Ising model on the Shastry–Sutherland lattice, with J₁, J₂, J₃, J₅, J₇ and J₈

The infinite Shastry–Sutherland lattice has sites (1,−2), (−2,−1), (2,1), (−1,2), repeated with periods (6,0) and (0,6), with metric R² = x² + y². Each site has a spin σ = ±1, and H = Σ J σᵢσⱼ, counting each pair once, with couplings labelled by symmetry class.

class | R² | example | pairs per site
1 | 8 | (4,−1) to (2,1) | 1/2
2 | 10 | (2,1) to (−1,2) | 2
3 | 20 | (−2,−1) to (2,1) | 1
5 | 34 | (1,−2) to (−4,1) | 2
7 | 58 | (−5,−2) to (2,1) | 2
8 | 68 | (4,−1) to (−4,1) | 1

Bound the ground-state energy per site, E₀, for (J₁, J₂, J₃, J₅, J₇, J₈) = (−8, −6, 2, 1, 1, 1), (10, 8, 1, −1, 6, 6), (8, 5, 1, 4, −2, 1) and (−5, 4, 1, −1, −1, 1).

With spatial averages C = ⟨σᵢσⱼ⟩, the energy per site is E = (1/2)J₁C₁ + 2J₂C₂ + J₃C₃ + 2J₅C₅ + 2J₇C₇ + J₈C₈. An inequality that holds in every state of a small cluster can be averaged over all the cluster's symmetry images. That makes it a linear constraint on these moments in any configuration, periodic or not. Below, a, b, c, … are the values on a cluster's sites, in order, and brackets give the classes of their pairs. Each step adds a constraint that the last optimum violates, and minimizes E again. The steps were picked from a wider search, with the final certificate known.

For (−8, −6, 2, 1, 1, 1), E = −4C₁ − 12C₂ + 2C₃ + 2C₅ + 2C₇ + C₈. Term by term, E ≥ −23 at the moments (C₁, C₂, C₃, C₅, C₇, C₈) = (1, 1, −1, −1, −1, −1).
On the triangle a (4,−1), b (2,1), c (−1,2) [ab in class 1; bc in 2; ac in 5], ⟨(a−b+c)²⟩ = 3 − 2C₁ − 2C₂ + 2C₅ ≥ 1, as the sum is odd, so L₁ = 1 − C₁ − C₂ + C₅ ≥ 0. It was −2 at the last optimum; now linear programming gives E ≥ −19 at (1, 1, −1, 1, −1, −1).
On the right triangle a (1,−2), b (2,1), c (−1,2) [ab, bc in 2; ac in 3], (a−b+c)² ≥ 1 gives L₂ = 1 − 2C₂ + C₃ ≥ 0. It was −2; now E ≥ −15 at (1, 1, 1, 1, −1, −1).
On (−2,−1), (2,1), (5,2) [bc in 2; ab in 3; ac in 7], (a−b+c)² ≥ 1 gives L₃ = 1 − C₂ − C₃ + C₇ ≥ 0. It was −2; now E ≥ −11 at (1, 1, 1, 1, 1, −1).
On (−1,−4), (2,1), (1,4) [bc in 2; ab in 5; ac in 8], (a−b+c)² ≥ 1 gives L₄ = 1 − C₂ − C₅ + C₈ ≥ 0. It was −2; now E ≥ −31/3 at (1, 1/3, −1/3, 1/3, −1, −1/3).
On a (1,4), b (−1,2), c (1,−2), d (8,1) [ab in 1; bc in 3; cd, da in 7], one of a = b, b ≠ c, c ≠ d, d ≠ a must fail. Their failure rates obey (1 − C₁)/2 + (1 + C₃)/2 + 2(1 + C₇)/2 ≥ 1, or L₅ = 2 − C₁ + C₃ + 2C₇ ≥ 0. It was −4/3; now E ≥ −10 at (1, 1/2, 0, 1/2, −1/2, 0).
The certificate is E + 10 = 3L₁ + (13/4)L₂ + (3/2)L₃ + L₄ + (1/4)L₅ + (3/4)(1 − C₁), in which no term is negative. From above, a search of periodic cells suggests σ = −1 only where x − y ≡ 1, 3, 5, 7, 9, 11 mod 24 (16-site cell). Per cell 0 of 8, 8 of 32, 8 of 16, 8 of 32, 24 of 32 and 8 of 16 pairs are antiparallel, which matches the optimum, so E₀ = −10.
Relative to the ordering energy (a uniformly random configuration’s energy minus this one’s), 10, the gap went 130%, 90%, 50%, 10%, 3.3%, 0, and dropping one constraint reopens it to 50% (L₁), 50% (L₂), 30% (L₃), 10% (L₄) or 3.3% (L₅). For general couplings the multipliers are 2J₅ + J₈ on L₁, (J₃ − 3J₂ − 3J₅ − J₇ − 3J₈)/4 on L₂, (J₇ − J₂ − J₃ − J₅ − J₈)/2 on L₃, J₈ on L₄, (J₂ + J₃ + J₅ + 3J₇ + J₈)/4 on L₅ and (−2J₁ − J₂ − J₃ − 9J₅ − 3J₇ − 5J₈)/4 on (1 − C₁). Varying J₅ alone, the proof holds for 0 ≤ J₅ ≤ 4/3. Below 0 the structure is beaten by σ = +1 everywhere, with moments (1, 1, 1, 1, 1, 1).

For (10, 8, 1, −1, 6, 6), E = 5C₁ + 16C₂ + C₃ − 2C₅ + 12C₇ + 6C₈. With L₁ to L₅, E ≥ −42 at (−1, −1, −1, 1, −1, −1).
On (2,1), (−1,2), (1,4) [bc in 1; ab, ac in 2], (a+b+c)² ≥ 1 gives L₆ = 1 + C₁ + 2C₂ ≥ 0. It was −2; now E ≥ −30 at (1, −1, 1, 1, −1, −1).
On (−2,−1), (5,2), (1,4) [bc in 3; ac in 5; ab in 7], (a+b−c)² ≥ 1 gives L₇ = 1 − C₃ − C₅ + C₇ ≥ 0. It was −2; now E ≥ −26 at (−1/3, −1/3, −1/3, 1/3, −1, −1).
On the sites of L₃, (a+b+c)² ≥ 1 gives L₈ = 1 + C₂ + C₃ + C₇ ≥ 0. It was −2/3, but (1, −1, 1, −1, −1, −1) still reaches −26.
On the sites of L₄, (a+b+c)² ≥ 1 gives L₉ = 1 + C₂ + C₅ + C₈ ≥ 0. It was −2; now E ≥ −23 at (−1, 0, 0, 0, −1, −1).
On a (1,−2), b (−1,2), c (1,4), d (8,1) [bc in 1; ab in 3; cd, da in 7], one of a = b, b ≠ c, c ≠ d, d ≠ a must fail. Their failure rates obey (1 − C₃)/2 + (1 + C₁)/2 + 2(1 + C₇)/2 ≥ 1, or L₁₀ = 2 + C₁ − C₃ + 2C₇ ≥ 0. It was −1; now E ≥ −22 at (−1/2, −1/4, 0, 1/4, −3/4, −1).
On (4,−1), (−4,1), (1,4) [ac, bc in 5; ab in 8], (a+b−c)² ≥ 1 gives L₁₁ = 1 − 2C₅ + C₈ ≥ 0. It was −1/2; now E ≥ −190/9 at (−1/3, −1/3, 1/9, 1/9, −7/9, −7/9).
On a (2,1), b (1,4), c (−7,2), d (−4,−5), e (4,−7) [ab in 2; cd in 7; bc, de, ea in 8], one of a ≠ b, b ≠ c, c ≠ d, d ≠ e, e ≠ a must fail. Their failure rates obey (1 + C₂)/2 + 3(1 + C₈)/2 + (1 + C₇)/2 ≥ 1, or L₁₂ = 3 + C₂ + C₇ + 3C₈ ≥ 0. It was −4/9; now E ≥ −102/5 at (−1/5, −2/5, 1/5, 0, −4/5, −3/5).
The certificate is E + 102/5 = 4L₆ + (16/5)L₇ + (26/5)L₈ + (6/5)L₉ + L₁₀ + (8/5)L₁₂. Take σ = −1 only where y ≡ 1, 2, 5, 7, 11 mod 15 (20-site cell). Per cell 6 of 10, 28 of 40, 8 of 20, 20 of 40, 36 of 40 and 16 of 20 pairs are antiparallel, which matches the optimum, so E₀ = −102/5.
Relative to the ordering energy, 102/5, the gap went 106%, 47%, 27%, 27%, 13%, 7.8%, 3.5%, 0, and dropping one constraint reopens it to 34% (L₆), 21% (L₇), 14% (L₈), 7.8% (L₉), 3.9% (L₁₀) or 3.5% (L₁₂). For general couplings the multipliers are (J₁ + 2J₂ − 2J₅ − 2J₇)/4 on L₆, (18J₂ + 6J₇ − 9J₁ − 12J₃ − 10J₅ − 4J₈)/20 on L₇, (2J₂ + 2J₃ + 4J₇ − J₁ − J₈)/5 on L₈, (18J₂ + 30J₅ + 6J₇ − 9J₁ − 12J₃ − 4J₈)/20 on L₉, (J₁ − 2J₂ + 2J₅ + 2J₇)/4 on L₁₀ and (3J₁ − 6J₂ + 4J₃ − 10J₅ − 2J₇ + 8J₈)/20 on L₁₂. Varying J₅ alone, the proof holds for −9/5 ≤ J₅ ≤ 11/5. Above 11/5 the structure is beaten by σ = −1 only where x ≡ 0 mod 2 (4-site cell), with moments (1, −1, 1, −1, −1, 1).

For (8, 5, 1, 4, −2, 1), E = 4C₁ + 10C₂ + C₃ + 8C₅ − 4C₇ + C₈. With L₁ to L₁₂, E ≥ −18 at (1, −1, −1, −1, 1, 1).
On the sites of L₂, (a+b+c)² ≥ 1 gives L₁₃ = 1 + 2C₂ + C₃ ≥ 0. It was −2; now E ≥ −17 at (−1, 0, −1, −1, 1, 0).
On (4,−1), (−1,2), (1,4) [bc in 1; ab, ac in 5], (a+b+c)² ≥ 1 gives L₁₄ = 1 + C₁ + 2C₅ ≥ 0. It was −2; now E ≥ −16 at (1, −1, 1, −1, 1, 1).
On the sites of L₃, (b+c−a)² ≥ 1 gives L₁₅ = 1 + C₂ − C₃ − C₇ ≥ 0. It was −2; now E ≥ −12 at (−1/3, −1/3, −1/3, −1/3, 1, −1/3).
On a (2,1), b (−5,−2), c (−2,5), d (1,−2) [da in 2; ab, bc, cd in 7], one of a = b, b = c, c = d, d ≠ a must fail. Their failure rates obey 3(1 − C₇)/2 + (1 + C₂)/2 ≥ 1, or L₁₆ = 2 + C₂ − 3C₇ ≥ 0. It was −4/3; now E ≥ −11 at (0, −1/2, 0, −1/2, 1/2, 0).
On a (1,−2), b (4,−1), c (2,1), d (8,1), e (1,4) [bc in 1; ab, ac, ce in 2; bd in 3; be in 5; ae, cd in a further class 6, with R² = 36; ad, de in 7], ⟨(a+b+c−d+e)²⟩ = 5 + 2C₁ + 6C₂ − 2C₃ + 2C₅ − 4C₇ ≥ 1, so L₁₇ = 2 + C₁ + 3C₂ − C₃ + C₅ − 2C₇ ≥ 0. It was −1; now E ≥ −88/9 at (5/9, −1/3, −1/3, −7/9, 5/9, 1/9).
On a (−1,−4), b (−2,−1), c (4,−1), d (2,1), e (5,2), f (1,4), add these lines, whose means follow the arrows:
  cd → C₁
  ab + ce + df → 3C₂
  bd → C₃
  ac + ad + bf + cf → 4C₅
  −be → −C₇
  af → C₈
Over 2⁶ states the least sum is −3, so L₁₈ = 3 + C₁ + 3C₂ + C₃ + 4C₅ − C₇ + C₈ ≥ 0. It was −4/3; now E ≥ −44/5 at (−3/5, −1/5, −3/5, −1/5, 3/5, 1/5).
On a (−2,−1), b (4,−1), c (2,1), d (−1,2), e (5,2), f (1,4), add:
  bc + df → 2C₁
  ad + be + cd + cf → 4C₂
  ac → C₃
  af + bd + bf → 3C₅
  −ae → −C₇
Over 2⁶ states the least sum is −3, so L₁₉ = 3 + 2C₁ + 4C₂ + C₃ + 3C₅ − C₇ ≥ 0. It was −4/5; now E ≥ −8 at (−1, 0, −1/3, 0, 2/3, −1).
The certificate is E + 8 = L₁₇ + L₁₈ + L₁₉. Take σ = −1 only where x ≡ 0 mod 2 (4-site cell). Per cell 0 of 2, 8 of 8, 0 of 4, 8 of 8, 8 of 8 and 0 of 4 pairs are antiparallel, and the moments are (1, −1, 1, −1, −1, 1), so E₀ = −8.
Relative to the ordering energy, 8, the gap went 125%, 113%, 100%, 50%, 38%, 22%, 10%, 0, and dropping one constraint reopens it to 10% (L₁₇), 13% (L₁₈) or 10% (L₁₉).

For (−5, 4, 1, −1, −1, 1), E = −(5/2)C₁ + 8C₂ + C₃ − 2C₅ − 2C₇ + C₈. With L₁ to L₁₉, E ≥ −17/2 at (1, −3/4, 1/2, 1/4, −1/4, −1/2).
On the sites of L₁, (b+c−a)² ≥ 1 gives L₂₀ = 1 − C₁ + C₂ − C₅ ≥ 0. It was −1; now E ≥ −41/6 at (1/3, −1/2, 0, 1/6, 1/2, −2/3).
On a (−5,4), b (2,1), c (1,−2), d (−7,−4) [bc in 2; ab in 7; cd, da in 8], one of a = b, b ≠ c, c ≠ d, d ≠ a must fail. Their failure rates obey (1 − C₇)/2 + (1 + C₂)/2 + 2(1 + C₈)/2 ≥ 1, or L₂₁ = 2 + C₂ − C₇ + 2C₈ ≥ 0. It was −1/3; now E ≥ −27/4 at (1/2, −1/2, 0, 0, 1/2, −1/2).
On a (1,−2), b (−2,−1), c (2,1), d (−1,2), e (4,5) [ab, ac, bd, cd in 2; ad, bc, ce in 3; de in 5; ae in 7; be in a further class 9, with R² = 72], ⟨(a+b+c+d−e)²⟩ = 5 + 8C₂ + 2C₃ − 2C₅ − 2C₇ − 2C₉ ≥ 1, so 2 + 4C₂ + C₃ − C₅ − C₇ − C₉ ≥ 0. On a (1,−2), b (4,−1), c (2,1), d (5,2), e (−2,5) [bc in 1; ab, ac, bd, cd in 2; ad, ce in a further class 4, with R² = 32; ae, de in 7; be in a further class 9′, with R² = 72], ⟨(a+b+c+d−e)²⟩ = 5 + 2C₁ + 8C₂ − 4C₇ − 2C₉′ ≥ 1, so 2 + C₁ + 4C₂ − 2C₇ − C₉′ ≥ 0. On a (−1,−4), b (7,−2), c (2,1), d (5,2), e (1,4) [cd, ce in 2; bd, de in 3; ac, bc in 5; ab, ae in 8; be in 9; ad in 9′], ⟨(a+b+c+d+e)²⟩ = 5 + 4C₂ + 4C₃ + 4C₅ + 4C₈ + 2C₉ + 2C₉′ ≥ 1, so 2 + 2C₂ + 2C₃ + 2C₅ + 2C₈ + C₉ + C₉′ ≥ 0. Adding these three cancels C₉ and C₉′ and leaves L₂₂ = 6 + C₁ + 10C₂ + 3C₃ + C₅ − 3C₇ + 2C₈ ≥ 0. It was −1; now E ≥ −13/2 at (1, −1/2, 0, −1/2, 1/2, 0).
The certificate is E + 13/2 = (1/2)L₉ + (3/4)L₁₃ + (1/2)L₁₅ + (1/4)L₁₆ + (11/4)L₂₀ + (1/4)L₂₂. Take σ = −1 only where x − y ≡ 1, 5, 7, 11, 15, 21 mod 24 (16-site cell). Per cell 0 of 8, 24 of 32, 8 of 16, 24 of 32, 8 of 32 and 8 of 16 pairs are antiparallel, which matches the optimum, so E₀ = −13/2.
Relative to the ordering energy, 13/2, the gap went 31%, 5.1%, 3.8%, 0, and dropping one constraint reopens it to 31% (L₂₀) or 3.8% (L₂₂). Dropping just L₉, L₁₃, L₁₅ or L₁₆ costs nothing. As C₇ = 1/2 + (1/8)L₁₃ + (1/8)L₁₅ − (3/8)L₁₆, any configuration within ε of E₀ has 1/2 − (3/2)ε ≤ C₇ ≤ 1/2 + (1/4)ε.

The searches whose results were kept took 0.9 s.